The magnetization curve of the spin-(½, ½, 1) Heisenberg trimerized chain

Each cell n ∈ ℤ has spins aₙ, bₙ and cₙ of lengths ½, ½ and 1 (ħ = 1), and

H = H₀ − h Sᶻ_total, with H₀ = Σₙ [aₙ·bₙ + bₙ·cₙ − 0.5 cₙ·aₙ₊₁].

Bound M, the ground state's Sᶻ per cell, for h ≥ 0.

Bounds on energies, M and h are rounded outwards (lower ones down, upper ones up). Widths come from the printed bounds.

Let e(h) be the ground-state energy per cell. At h = 1.8, the translates of

K = 0.75 a₂·b₂ + 0.25 a₃·b₃ + 0.6 b₁·c₁ + 0.4 b₂·c₂ − 0.35 c₁·a₂ − 0.15 c₂·a₃ − 1.35 aᶻ₂ − 0.45 aᶻ₃ − 0.8 bᶻ₁ − 0.85 bᶻ₂ − 0.15 bᶻ₃ − 1.15 cᶻ₁ − 0.65 cᶻ₂

add up to H. The lowest sectors of K begin at −3.242 for total Sᶻ = 3/2 (47 states), −3.258 for 5/2 (23), −3.249 for 7/2 (7) and −3.1 for 9/2 (1). So e(1.8) ≥ −3.258.

Below, L ≤ e comes in the same way from clusters of up to eight spins, with the best added operator that cancels between translates. These are separate certificates, which are not printed, and L(1.8) = −3.24136 improves on the bound from K. A matrix-product state with ⟨H₀⟩ ≤ ε and magnetization m (both rounded safely) gives e ≤ U = ε − hm, rounded up. Reversing all spins shows that M ≥ 0 for h > 0. A ground state at h is a trial state at h′, so (h′ − h)M ≤ U(h) − L(h′), and the best h′ on each side gives the last column. A cluster certificate proves M = 2 for h > 2.001.

h | ε | m | U | L | proved M
0 | −1.44128 | 1 | −1.44128 | −1.44143 | within ±1.01
0.2 | −1.44128 | 1 | −1.64128 | −1.6414 | 0.99925 to 1.00005
0.4 | −1.44128 | 1 | −1.84128 | −1.84138 | 0.99962 to 1.00006
0.6 | −1.44128 | 1 | −2.04128 | −2.04136 | 0.99975 to 1.00007
0.8 | −1.44128 | 1 | −2.24128 | −2.24136 | 0.99981 to 1.00008
1 | −1.44128 | 1 | −2.44128 | −2.44136 | 0.99985 to 1.00010
1.2 | −1.44128 | 1 | −2.64128 | −2.64136 | 0.99988 to 1.00014
1.4 | −1.44128 | 1 | −2.84128 | −2.84136 | 0.99990 to 1.00020
1.6 | −1.44128 | 1 | −3.04128 | −3.04136 | 0.99992 to 1.00040
1.8 | −1.44128 | 1 | −3.24128 | −3.24136 | 0.99 to 1.30
2 | 0.50001 | 2 | −3.49999 | −3.50001 | 1.29 to 2
2.2 | 0.5 | 2 | −3.9 | −3.9 | 2

The trial energy −1.44128 − h exceeds L(0) by at most 0.00015 and L(1.8) by at most 0.00008, so 1 − 0.00015/h ≤ M ≤ 1 + 0.00008/(1.8 − h) in between. For 0.45 ≤ h ≤ 1.35, this keeps M within 0.99966 to 1.00018, where 1 is 1/2 of saturation. The trial state at h = 0 has, averaged over n, ⟨aᶻₙ⟩ = 0.438, ⟨bᶻₙ⟩ = −0.287, ⟨cᶻₙ⟩ = 0.848, ⟨aₙ·bₙ⟩ = −0.389, ⟨bₙ·cₙ⟩ = −0.848 and ⟨cₙ·aₙ₊₁⟩ = 0.410.

At h = 1, the rows 0.2 and 1.8 give (−1.6414 + 2.44128)/0.8 ≤ M ≤ (−2.44128 + 3.24136)/0.8. That interval depends on the cluster (a run of sites in the order a₁, b₁, c₁, a₂, …) as follows.

best of up to three clusters of each length, by the sum of both L | L(0.2) | L(1.8) | M(1) | width, as a part of saturation | time
c₁…c₂ | −1.656 | −3.274 | 0.981 to 1.041 | 3.0% | 0.1 s
a₁…b₂ | −1.654 | −3.2434 | 0.984 to 1.003 | 0.95% | 0.1 s
b₁…a₃ | −1.6429 | −3.2429 | 0.9979 to 1.0021 | 0.21% | 0.3 s
c₁…c₃ | −1.64148 | −3.24155 | 0.99975 to 1.00034 | 0.030% | 1 s
first table (up to 8 spins) | −1.6414 | −3.24136 | 0.99985 to 1.00010 | 0.013% | 4 s

The rounded table can't prove an exactly flat plateau, but it limits how wide one can be. A state of magnetization M has ⟨H₀⟩ ≥ L + hM for every row of the first table. To be a ground state it must lie at or below every trial energy, which is possible only between the fields listed here for chosen values of M.

M | ⟨H₀⟩ ≥ | lowest h | highest h
0 | −1.44143 | 0 | (−1.44128 + 1.44143)/1 ≤ 0.01
1 | −1.44136 | 0 | (0.5 + 1.44136)/(2 − 1) ≤ 1.95